Bosons with frustrated hopping on the face-centred cubic lattice at fixed chemical potential: moment bootstrap

Each site of the infinite face-centred cubic lattice holds any number of bosons, n = b†b. A site has 12 neighbours.
H = Σ_⟨ij⟩ (b_i†b_j + h.c.) + 8 Σ n_i(n_i − 1) − 10 Σ n_i.
Bound e, the lowest energy per site over all particle numbers.

Bounds and proved ranges are rounded outwards (lower ends down, upper ends up). Gaps come from the rounded bounds.

For a first lower bound, dropping (b_i + b_j)†(b_i + b_j) ≥ 0 from every bond leaves 8n(n − 1) − 22n on each site. For n = 0, 1, 2, … this convex function starts 0, −22, −28, −18, 8, so e ≥ −28.

Trial states give the upper bounds −10.69 from a mean-field product with ⟨n⟩ = 1.20 and |⟨b⟩| = 0.82; −10.79 from a product of clusters of 4 sites.

The bootstrap works with the moments of a large periodic lattice's ground state, which stays a ground state when averaged over the space group, complex conjugation and the global phase. Let 1 be a neighbour of site 0, and average over the choices. Then
e = −10⟨n⟩ + 8⟨b†²b²⟩ + 12⟨b₀†b₁⟩.
Minimizing this under constraints that the ground state obeys gives a lower bound. For any operators O, the matrix ⟨O†O′⟩ is positive (positivity), and ⟨[H, O]⟩ = 0 (stationarity). As no O can lower the energy, the matrix G(O, O′) = ½⟨O†[H, O′] + O′†[H, O]⟩ is positive too (stability). For example,
G(b, b) = 10⟨n⟩ − 16⟨b†²b²⟩ − 12⟨b₀†b₁⟩
G(b†, b†) = −10 + 22⟨n⟩ + 16⟨b†²b²⟩ + 12⟨b₀†b₁⟩
G(n, n) = −12⟨b₀†b₁⟩
G(b², b²) = 4⟨b†²b²⟩ − 32⟨b†³b³⟩ − 24⟨b₀†²b₀b₁⟩
G(b†b², b†b²) = −6⟨b†²b²⟩ − 38⟨b†³b³⟩ − 16⟨b†⁴b⁴⟩ − 24⟨b₀†²b₀b₁⟩ − 12⟨b₀†³b₀²b₁⟩
G(b†², b†²) = −8 + 176⟨n⟩ + 188⟨b†²b²⟩ + 32⟨b†³b³⟩ + 48⟨b₀†b₁⟩ + 24⟨b₀†²b₀b₁⟩
G(b, b†b²) = −6⟨b†²b²⟩ − 16⟨b†³b³⟩ − 12⟨b₀†²b₀b₁⟩

The first rung is positivity for the operators 1, b₀², b₀³, and b, b† and n on site 0 and its 12 neighbours. Later rungs add stationarity and stability, which grow with the moments in use, and these groups of operators with their adjoints (not counting any that the first rung has):
hops (24 operators): b_i†b_j, n_j on bonds at site 0
cubics (122 operators): b_i, n_i b_i, n_i b_j, b_i†b_j² on the hops' bonds
pairs (49 operators): b_i², b_i b_j there
quartics (73 operators): b_i†²b_i², b_i†²b_i b_j, n_i n_j there
integers: ⟨O†(n₀ − m)(n₀ − m − 1)O′⟩ is positive, for m = 0…3 and O of degree 2 or less
Each dual certificate is checked in interval arithmetic. Its residual is controlled by a priori bounds ⟨b†ᵏbᵏ⟩ ≤ 2.4, 3.3, 3.7, 4.6, … for k = 1, 2, …, which follow from G(bᵏ, bᵏ) ≥ 0.

Each row keeps the earlier constraints. Where there was a choice, the first column shows the gap that each candidate would leave, and the best was taken. Gaps to −10.79 are relative to the size of the best trial state's hopping energy, which is 2.73.
gap if added | added | moments | largest matrix | e ≥ | gap | seconds (other candidates excluded)
– | first rung | 11 | 14 | −15.13 | 159% | 0.04
– | stationarity and stability | 19 | 14 | −15.13 | 159% | 0.04
hops 80%, cubics 104%, pairs 159%, quartics 115%, integers 118% | hops | 117 | 38 | −12.97 | 80% | 0.3
cubics 67%, pairs 75%, quartics 48%, integers 80%* | quartics | 320 | 111 | −12.09 | 48% | 1
cubics 41%, pairs 48%, integers 45% | cubics | 913 | 111 | −11.91 | 41% | 24
pairs 41%, integers 40% | integers | 913 | 111 | −11.87 | 40% | 34
– | pairs | 913 | 111 | −11.86 | 39% | 23
The last rung has 40 stationarity equations. Its gap is 80% without stability, 67%* without quartics, 49% without hops, 45% without cubics, 41% without integers, 41% without stationarity and 40% without pairs. An asterisk means that the solver stalled short of the optimum, and the entry is the best that was certified with those constraints or some of them.

Some optimal moments of the first and last rungs follow. They are uncertified, and quantities at an optimum use their unrounded values. Extremizing a moment on the last rung, with the energy held below the best trial state's, proves a range for it. A dash marks a first-rung moment that isn't in e, or a range that wasn't calculated.
moment | first rung | last rung | proved range
⟨n⟩ | 1.38 | 1.25 | 0.94 to 1.50
⟨b†²b²⟩ | 0.52 | 0.58 | 0.03 to 1.04
⟨b₀†b₁⟩ | −0.46 | −0.33 | −0.41 to −0.09
⟨n₀n₁⟩ | – | 1.550 | –
⟨b†³b³⟩ | – | 0.010 | –
At the last optimum, G(b, b†b²)² ≤ G(b, b) G(b†b², b†b²) reads 0.492² ≤ 7.19 × 2.52. The bounds leave open whether the density is exactly 1. In all, −11.86 ≤ e ≤ −10.79. Fitted to the last rung's moments, the operator A ≈ b₀ + 1.33n₀b₀ + 0.26 Σ_j b_j + 0.0048n₀ Σ_j b_j + 0.3 Σ_j n_j b_j has ⟨A†A⟩ = 0.00013 before rounding, against 1.3 for its first term alone, so its square is a nearly tight constraint.

With stationarity, stability, hops, quartics and cubics added, at other chemical potentials:
coefficient of Σ n | e ≥ | trial state's e | ⟨n⟩
−2 | −3.81 | −2.77 | 0.54 to 1.06
−6 | −7.55 | −6.44 | 0.75 to 1.22
−14 | −17.65 | −16.13 | 1.14 to 1.89
−18 | −24.37 | −22.66 | 1.42 to 2.14